The saturation field of a Heisenberg magnet on an infinite decorated chain of three sites per cell

Site i has spin sᵢ and spin vector Sᵢ (ħ = 1). H is the sum of h over all shifts of the site numbers by multiples of 3. When −BΣᵢ Sᵢᶻ is added, the fully polarized state is a ground state exactly when B ≥ B*. Enclose B* for
  (a) h = S₁·S₂ + S₁·S₄ + S₂·S₃ + S₂·S₆ + S₃·S₆, with all spins 1
  (b) h = 2S₁·S₂ + 2S₁·S₄ + 3S₂·S₃ + S₂·S₆ + 2S₃·S₆, with all spins 1/2
  (c) h = 2S₁·S₂ + S₁·S₄ + S₂·S₃ + 2S₂·S₆ + S₃·S₆, with all spins 1/2

Bounds are rounded outwards (lower ones down, upper ones up). Percentages come from the rounded numbers as printed.

(a) Put nᵢ = sᵢ − Sᵢᶻ ≥ 0 and let J be the couplings. Counted from the polarized state, the energy is Σ Jnᵢnⱼ + Σ (B − Σⱼ Jsⱼ)nᵢ plus the transverse exchange. With |A|² = A†A, that exchange is the cross part of W/2, where
  W = |S₁⁺ + S₂⁺|² + |S₁⁺ + S₄⁺|² + |S₂⁺ + S₃⁺ + S₆⁺|² + translates.
The rest of W is Σ κᵢSᵢ⁻Sᵢ⁺, and Sᵢ⁻Sᵢ⁺ = nᵢ(2sᵢ + 1 − nᵢ) ≤ 2sᵢnᵢ. Both W and Σ Jnᵢnⱼ are nonnegative and can be dropped. So no number of flips lowers the energy once B ≥ Σⱼ Jsⱼ + κᵢsᵢ at every site:
site | Σⱼ Jsⱼ | κᵢ | field
1 | 3 | 1 + 1 + 1 = 3 | 6
2 | 3 | 1 + 1 = 2 | 5
3 | 4 | 1 + 1 = 2 | 6
So B* ≤ 6.

One magnon, made by Σ uᵢSᵢ⁻, lowers the energy if B < Σ Jsᵢsⱼ(uᵢ − uⱼ)²/Σ sᵢuᵢ². With u = (0, 0, 1), changing sign from cell to cell,
  B* ≥ [2·1² + 2²]/[1²] = 6. The bounds meet, so B* = 6.

(b) Now
  W = (1/9)|3S₁⁺ + 2S₂⁺|² + (1/9)|4S₁⁺ + 3S₂⁺|² + 2|S₁⁺ + S₄⁺|² + (1/3)|2S₂⁺ + S₃⁺|² + (5/18)|3S₂⁺ + S₃⁺|² + |S₃⁺ + S₆⁺|² + (1/6)|3S₂⁺ + 3S₃⁺ + 2S₆⁺|² + translates.
It is enough that B reach these fields:
site | Σⱼ Jsⱼ | κᵢ | field
1 | 3 | 1 + 16/9 + 2 + 2 = 61/9 | 115/18
2 | 3 | 4/9 + 1 + 4/3 + 5/2 + 3/2 = 61/9 | 115/18
3 | 4 | 1/3 + 5/18 + 1 + 1 + 3/2 + 2/3 = 43/9 | 115/18
So B* ≤ 115/18.

With u = (1, −2, 5), changing sign from cell to cell,
  B* ≥ [(3/4)·3² + (1/2)·2² + (3/4)·7² + (1/2)·10²]/[(1/2)·1² + (1/2)·2² + (1/2)·5²] = 191/30 ≥ 6.3666.

Hence 6.3666 ≤ B* ≤ 6.3889, a gap of 0.35% of the lower bound.

(c) Now
  W = (34/41)|S₁⁺ + S₂⁺|² + (4/41)|4S₁⁺ + 3S₂⁺|² + |S₁⁺ + S₄⁺|² + (13/41)|S₂⁺ + 2S₆⁺|² + (11/41)|S₂⁺ + S₃⁺ + S₆⁺|² + (5/41)|3S₂⁺ + 2S₃⁺ + 3S₆⁺|² + translates.
It is enough that B reach these fields:
site | Σⱼ Jsⱼ | κᵢ | field
1 | 2 | 34/41 + 64/41 + 1 + 1 = 180/41 | 172/41
2 | 5/2 | 34/41 + 36/41 + 13/41 + 11/41 + 45/41 = 139/41 | 172/41
3 | 5/2 | 52/41 + 11/41 + 11/41 + 20/41 + 45/41 = 139/41 | 172/41
So B* ≤ 172/41.

With u = (1, −1, −1), changing sign from cell to cell,
  B* ≥ [(3/2)·2²]/[(3/2)·1²] = 4.

Hence 4 ≤ B* ≤ 4.1952, a gap of 4.9% of the lower bound.